Ground-state bootstrap of a double well coupled to three harmonic modes

On the whole of ℝ⁴, with ħ = 1, H = ½(p_x² + p_y² + p_z² + p_w²) + V and
  V = 0.25(x² − 1)² + 2y² + 0.25x²y² + 0.25(z − x²/4)² + w² + x²w².
Bound the ground energy E₀ on both sides.

Bounds, including derived ones, are rounded outwards (lower ones down, upper ones up). Widths and growth factors come from the printed numbers, and keep two significant digits.

Expanded, V = 0.265625x⁴ + 0.25x²y² + x²w² − 0.125x²z − 0.5x² + 2y² + 0.25z² + w² + 0.25. The ground state is invariant under w → −w, y → −y and x → −x. The partial derivatives of V are
  V_x = 1.0625x³ + 0.5xy² + 2xw² − 0.25xz − x
  V_y = 0.5x²y + 4y
  V_z = −0.125x² + 0.5z
  V_w = 2x²w + 2w
Stationarity, ⟨[H, O]⟩ = 0, gives
  O = xp_x: ⟨p_x²⟩ = (17⟨x⁴⟩ + 8⟨x²y²⟩ + 32⟨x²w²⟩ − 4⟨x²z⟩ − 16⟨x²⟩)/16
  O = yp_y: ⟨p_y²⟩ = 0.5⟨x²y²⟩ + 4⟨y²⟩
  O = zp_z: ⟨p_z²⟩ = −0.125⟨x²z⟩ + 0.5⟨z²⟩
  O = wp_w: ⟨p_w²⟩ = 2⟨x²w²⟩ + 2⟨w²⟩
  O = p_z: −0.125⟨x²⟩ + 0.5⟨z⟩ = 0
So E₀ = ⟨ε⟩, with ε = 0.796875x⁴ + 0.75x²y² + 3x²w² − 0.3125x²z − x² + 4y² + 0.5z² + 2w² + 0.25.

Every state has ⟨O†O⟩ ≥ 0, and the ground state also has ⟨O†[H, O]⟩ ≥ 0, as O cannot lower its energy. For O = ∂_x + W, with a polynomial W, these are ⟨P⟩ ≥ 0 and ⟨N⟩ ≥ 0, where
  P = xV_x + W² − W_x, N = ½V_xx − 2WV_x + 0.5|∇W|², and likewise in the other variables.

From below:
  O = ∂_x + 0.4x: P₁ = 1.0625x⁴ + 0.5x²y² + 2x²w² − 0.25x²z − 0.84x² − 0.4
  O = ∂_y + 2y: P₂ = 0.5x²y² + 8y² − 2
  O = ∂_z + 0.7z − 0.2x²: P₃ = 0.04x⁴ − 0.405x²z + 0.99z² − 0.7
  O = ∂_w + 1.4w: P₄ = 2x²w² + 3.96w² − 1.4
  ε − 0.5P₁ − 0.5P₂ − 0.5P₃ − 0.5P₄ = 0.245625x⁴ + 0.25x²y² + x²w² + 0.015x²z − 0.58x² + 0.005z² + 0.02w² + 2.5
This equals 2.12 + 0.25x²y² + 0.02w² + x²w² + vᵀGv, where the positive pivots of G's Gaussian elimination show that it is a sum of squares:
  v = (z, x², 1), G = [0.005, 0.0075, 0; 0.0075, 0.245625, −0.29; 0, −0.29, 0.38], pivots ≈ 0.0050, 0.23, 0.021
Hence E₀ ≥ 2.12.

From above:
  O = ∂_x + 2.4x: N₅ = −5.1x⁴ − 2.4x²y² − 9.6x²w² + 1.2x²z + 6.39375x² + 0.25y² + w² − 0.125z + 2.38
  O = ∂_y + 2.2y: N₆ = −2.2x²y² + 0.25x² − 17.6y² + 4.42
  O = ∂_z + 0.7z: N₇ = 0.175x²z − 0.7z² + 0.495
  O = ∂_w + 2.3w: N₈ = −9.2x²w² + x² − 9.2w² + 3.645
  −ε − 0.19N₅ − 0.23N₆ − 0.72N₇ − 0.24N₈ + 0.07V_z = 0.172125x⁴ + 0.212x²y² + 1.032x²w² − 0.0415x²z − 0.5210625x² + 0.0005y² + 0.004z² + 0.018w² + 0.05875z − 2.95
This equals −3.37 + 0.0005y² + 0.212x²y² + 0.018w² + 1.032x²w² + vᵀGv:
  v = (z, x², 1), G = [0.004, −0.02075, 0.029375; −0.02075, 0.172125, −0.26053125; 0.029375, −0.26053125, 0.42], pivots ≈ 0.0040, 0.064, 0.023
Hence E₀ ≤ 3.37.

Give weight 1 to x, y and w and weight 2 to z and each momentum. Both conditions, for all O up to a total weight, and stationarity, for products of two such O, form a semidefinite program in the moments. Its least and greatest ⟨H⟩ bound E₀, and its duals are checked exactly. The width between the bounds is relative to the zero-point energy, E₀ − min V ≈ 2.67.

constraints | free moments | lower | upper | width | seconds
⟨V⟩ with position moments only | 14 | 0 | none | — | 0.09
weight 2, without ⟨O†[H, O]⟩ ≥ 0 | 13 | 2.17 | none | — | 0.1
weight 2 (15 operators) | 13 | 2.17 | 3.33 | 0.43 | 0.3
weight 3 (40 operators) | 41 | 2.6648 | 2.717 | 0.020 | 0.6
weight 4 (100 operators) | 96 | 2.6689671 | 2.669053 | 3.2×10⁻⁵ | 4
weight 5 (216 operators) | 229 | 2.66897174 | 2.66897193 | 7.1×10⁻⁸ | 54

Trial states give E₀ ≤ 2.681 (Hartree product) and E₀ ≤ 2.66897219 (15 oscillator states a variable). The bootstrap's upper bound passes the first at weight 4.

With constraints left out at weight 4, each bound's distance from the opposite end of the best interval, [2.66897174, 2.66897193], grows by the factor in brackets:

restriction | lower | upper
momenta appear in no product | 2.6608 (×1700) | 2.98 (×3800)
⟨O†O⟩ only without momenta | 2.56 (×23000) | 2.680 (×140)
⟨O†[H, O]⟩ ≥ 0 only to weight 3, stationarity kept | 2.6672 (×370) | 2.713 (×540)
no O of weight 4 acts on z | 2.668936 (×7.4) | 2.6711 (×26)
no O of weight 4 acts on w | 2.66864 (×69) | 2.682 (×160)

The same constraints bound other means. The further columns are uncertified.

mean of | certified at weight 4 | a loose optimum at weight 2, without ⟨O†[H, O]⟩ ≥ 0 | Hartree product state
z | [0.12709, 0.12713] | 0.29 | 0.12
x² | [0.50836, 0.50852] | 1.180 | 0.50
y² | [0.24269, 0.24270] | 0.25 | 0.24
z² | [0.72707, 0.72708] | 0.79 | 0.72
w² | [0.29602, 0.29609] | 0.35 | 0.29
x²y² | [0.11977, 0.11982] | 0 within 10⁻⁴ | 0.12
z²w² | [0.21465, 0.21470] | not fixed | 0.21
y²w² | [0.07205, 0.07208] | not fixed | 0.070
x⁴ | [0.68383, 0.68405] | 1.392 | 0.65

The loose optimum has ⟨x⁴⟩/⟨x²⟩² = 1.00, as if |x| took a single value, while the true ratio is in [2.644, 2.647]. O = x + 0.09xz − 0.06x³ − 0.01xy² − 0.06xw² has zero mean, ⟨O[H, O]⟩ ≤ 0.4173 and ⟨O²⟩ ≥ 0.4322, so E₁ − E₀ ≤ 0.966 (diagonalization gives 0.703). The variance of x is at least 0.508, so the dipole sum rule makes its polarizability at least 4 × 0.508² ≥ 1.032.